Casimir bounds for Cr₁₄Ni as a centred cube with capped faces and no cube edges

Sites 1…14 are Cr³⁺ (s = 3/2); site 15 is Ni²⁺ (s = 1). H = Σ J Sᵢ·Sⱼ over 32 bonds (model values, cm⁻¹):
J = 16 on 1–15, 2–15, 3–15, 4–15, 5–15, 6–15, 7–15, 8–15
J = 8 on 1–9, 1–11, 1–13, 2–10, 2–11, 2–13, 3–9, 3–12, 3–13, 4–10, 4–12, 4–13, 5–9, 5–11, 5–14, 6–10, 6–11, 6–14, 7–9, 7–12, 7–14, 8–10, 8–12, 8–14
Bound E₀, the lowest of its 8.1×10⁸ energies, by splitting H into solvable pieces.

Bounds, including those in the coupled state's steps, are rounded outwards (lower ones down, upper ones up). Gaps, the slack and its shares come from the printed numbers.

If H is a sum of pieces, E₀ is at least the sum of their lowest eigenvalues. S(A) sums the spins on the sites A, so S(A)² = Σ s(s+1) + 2Σ Sᵢ·Sⱼ. Two such spins of sizes a and b, coupled to c (written a ⊗ b → c), have S(A)·S(B) = [c(c+1) − a(a+1) − b(b+1)]/2. Images are under the 48 symmetries generated by (3 5)(4 6)(11 13)(12 14), (2 3)(6 7)(9 11)(10 12) and (1 2)(3 4)(5 6)(7 8)(9 10).

Minimizing each bond, E₀ ≥ −24×8×(3/2)×(3/2 + 1) − 8×16×1×(3/2 + 1) = −1040. That would need S₁₅·S(1…8) = −8×2.5 = −20, below its minimum −13.

A star is a site with some of its neighbours. A linear program shares the couplings among stars:
  16 S₁₅·S(1…8) ≥ −16×1×(12 + 1) = −208
  8 S₉·S(1,3,5,7) ≥ −8×(3/2)×(6 + 1) = −84 [6 images]
So E₀ ≥ −208 − 6×84 = −712. Bicliques such as S(9,15)·S(1,3,5,7) gain nothing.

Any state's mean energy bounds E₀ from above. A collinear state with 9…15 down satisfies every bond and gives −8×24 − 24×18 = −624. In a coupled state Sᵢ acts as gᵢS(A) (projection theorem), with g = 1 at first. Joining A to B adds the energy K times the product S(A)·S(B), where K = Σ J gᵢgⱼ over the bonds between them:
  Align S(1,2,5,6) to 6: g = 1/4.
  Align S(9,10,12) to 9/2: g = 1/3.
  Align S(14,15) to 5/2: g = 2/5 for s = 1 and 3/5 for s = 3/2.
  S(1,2,5,6) with S₁₁, 6 ⊗ 3/2 → 9/2: product (24.75 − 42 − 3.75)/2 = −10.5, K = 4×8×(1/4) = 8, energy −84; g scales by (42 − 10.5)/24.75 = 14/11 and −3/11.
  S(1,2,5,6,11) with S₇, 9/2 ⊗ 3/2 → 6: product (42 − 24.75 − 3.75)/2 = 6.75, K = 0, energy 0; g scales by (24.75 + 6.75)/42 = 3/4 and 1/4.
  S(1,2,5,6,7,11) with S₄, 6 ⊗ 3/2 → 15/2: product (63.75 − 42 − 3.75)/2 = 9, K = 0, energy 0; g scales by (42 + 9)/63.75 = 4/5 and 1/5.
  S(1,2,4,5,6,7,11) with S₃, 15/2 ⊗ 3/2 → 9: product (90 − 63.75 − 3.75)/2 = 11.25, K = 0, energy 0; g scales by (63.75 + 11.25)/90 = 5/6 and 1/6.
  S(1…7,11) with S₁₃, 9 ⊗ 3/2 → 15/2: product (63.75 − 90 − 3.75)/2 = −15, K = 2×8×(7/44) + 2×8×(1/6) = 172/33, energy −860/11; g scales by (90 − 15)/63.75 = 20/17 and −3/17.
  S(1…7,11,13) with S₈, 15/2 ⊗ 3/2 → 9: product (90 − 63.75 − 3.75)/2 = 11.25, K = 0, energy 0; g scales by (63.75 + 11.25)/90 = 5/6 and 1/6.
  S(1…8,11,13) with S(9,10,12), 9 ⊗ 9/2 → 9/2: product (24.75 − 90 − 24.75)/2 = −45, K = 4×8×(175/1122)×(1/3) + 6×8×(25/153)×(1/3) + 2×8×(1/6)×(1/3) = 8696/1683, energy < −232.51; g scales by (90 − 45)/24.75 = 20/11 and −9/11.
  S(1…13) with S(14,15), 9/2 ⊗ 5/2 → 2: product (6 − 24.75 − 8.75)/2 = −13.75, K = 4×16×(1750/6171)×(2/5) + 3×16×(500/1683)×(2/5) + 2×8×(1750/6171)×(3/5) + 8×(500/1683)×(3/5) + 8×(10/33)×(3/5) + 16×(10/33)×(2/5) = 11504/561, energy −14380/51.
So E₀ ≤ −84 − 860/11 − 232.51 − 14380/51 < −676.65, with S = 2.

method | certified E₀ | relative gap to −695.40
32 bonds | ≥ −1040.00 | 50%
+ 401 stars | ≥ −712.00 | 2.4%
+ 90 bicliques | ≥ −712.00 | 2.4%
+ mixtures of S(A)², S(B)², S(A)·S(B) on pairs, ≤ 6 connected sites, stars or bicliques (0.2 s) | ≥ −712.00 | 2.4%
SDP, ⟨O†O⟩ ≥ 0 for O linear in the spins (9 moments, <0.1 s) | ≥ −1070.55 | 54%
SDP, O quadratic (201 moments, 0.4 s) | ≥ −696.38 | 0.14%
collinear | ≤ −624.00 | 10%
coupled | ≤ −676.65 | 2.7%
matrix-product state (80 multiplets kept, S = 2, 5 s) | ≤ −695.40 | 0

Uncertified ⟨Sᵢ·Sⱼ⟩, averaged over images, in the matrix-product state (coupled state in brackets): −2.56 (−2.46) on 1–9, −1.60 (−1.60) on 1–15. The last split's slack, −695.4 + 712 = 16.6, divides among its pieces by how far their means in that state (from unrounded correlations) exceed their minima:
piece | mean | minimum | share with images
8 S₉·S(1,3,5,7) | −81.79 | −84 | 80%
16 S₁₅·S(1…8) | −204.65 | −208 | 20%